Lower bounds from smaller clusters, for an exciton on a neutral double donor with hole mass 1 and electron mass 50

Five point charges move in continuous three-dimensional space, with H = Σ pᵢ²/2mᵢ + Σᵢ<ⱼ qᵢqⱼ/rᵢⱼ and ħ = 1. Particles 1 to 5 have charges +2, −1, −1, −1, +1 and masses ∞, 50, 50, 50, 1. E is the bottom of the spectrum. No exclusion principle is imposed, as if identical particles were bosons or all had different internal states. Labels such as 12 name groups of particles. Bound E by splitting H.

Bounds are rounded outwards (lower ones down, upper ones up). Gaps, and percentages of them, come from the printed numbers.

If H is split into pieces, E is at least the sum of their ground energies. An attraction −g/r with kinetic energy νk²/2, where the momentum k is conjugate to the separation, has the ground energy −g²/(2ν). An isolated pair has ν = 1/mᵢ + 1/mⱼ:
attracting pairs | g | ν | energy alone
12, 13, 14 | 2 | 0.02 | −100
25, 35, 45 | 1 | 1.02 | −0.4902

Drop the repulsions (15, 23, 24, 34) and divide each particle's kinetic energy equally among its attractions. Rounded down, the pairs get ν₁₂ = ν₁₃ = ν₁₄ = 0.01; ν₂₅ = ν₃₅ = ν₄₅ = 0.3433, so E ≥ −½[3 × 4/0.01 + 3 × 1/0.3433] ≥ −604.37. Better, particle 2 gives all to 12; 3 gives all to 13; 4 gives all to 14; 5 gives 1/3 to 25, 1/3 to 35 and 1/3 to 45. Then ν₁₂ = ν₁₃ = ν₁₄ = 0.02; ν₂₅ = ν₃₅ = ν₄₅ = 1/3, and E ≥ −½[3 × 4/0.02 + 3 × 1/(1/3)] = −304.50. Letting each k mix in the other particles' momenta was found to gain under 2%.

A triple can also keep part of a repulsion. Each takes a positive part of the kinetic form, which fixes its three ν (rounded here, with their shares of the isolated values; the rest of each is spent in triples that lack that pair). Its energy is at least inf (hφ)/φ for its Hamiltonian h and any φ > 0 (Barta). Here log φ is a polynomial of 255 terms in compactified distances, and Bernstein expansions verify the infimum. With optimized shares:
123 (and likewise 124, 134): potential −0.983/r₁₂ − 0.983/r₁₃ + 1/r₂₃, with ν₁₂ = 0.009761 (49%), ν₁₃ = 0.009761 (49%), ν₂₃ = 0.017637 (44%). Its pair 12 alone would have −49.50, and the triple is above −51.773.
125 (and likewise 135, 145): potential −0.034/r₁₂ − 1/r₂₅ + (2/3)/r₁₅, with ν₁₂ = 0.0004371 (2.2%), ν₂₅ = 0.3358015 (33%), ν₁₅ = 0.3332881 (33%). Its pair 25 alone would have −1.489, and the triple is above −3.896, by a smaller φ of 71 terms.
No attraction goes to 235, 245 or 345. So E ≥ −3 × 51.773 − 3 × 3.896 ≥ −167.01.

From above, 300 correlated Gaussians give E ≤ −153.05, in ball arithmetic. Relative to that energy:
pieces | E ≥ | gap | seconds
pairs, equal shares | −604.37 | 295% | –
pairs, tuned shares | −304.50 | 99% | –
triples | −167.01 | 9.1% | 140
Thus −167.01 ≤ E ≤ −153.05, from the row for triples. Triples close 91% of the gap that pairs leave.

The rest is uncertified. The triples' own trial energies add up to −158.81, so up to about 59% of their gap comes from bounding them, and the rest from the splitting. With the repulsions dropped, the best triples would give about −304. In the Gaussian state the repulsion is 1.99 (15) and 106 (23, 24, 34), or 71% of the pairs' gap of 151.45. Each triple's mean in that state exceeds its bound. The last column is the loss, relative to |E|, of the best splitting without that triple and its copies.
triple | mean | excess, over all copies | loss without it
123 (×3) | −49.628 | 6.435 | 92%
125 (×3) | −1.391 | 7.515 | 2.1%

The relaxations' optimal ⟨1/r⟩, beside the Gaussian state's:
pairs | coupling | triples' optimum | Gaussians
12, 13, 14 | −2 | 68 | 68.6
15 | +2 | 0.87 | 0.996
23, 24, 34 | +1 | 30 | 35.4
25, 35, 45 | −1 | 1.3 | 0.996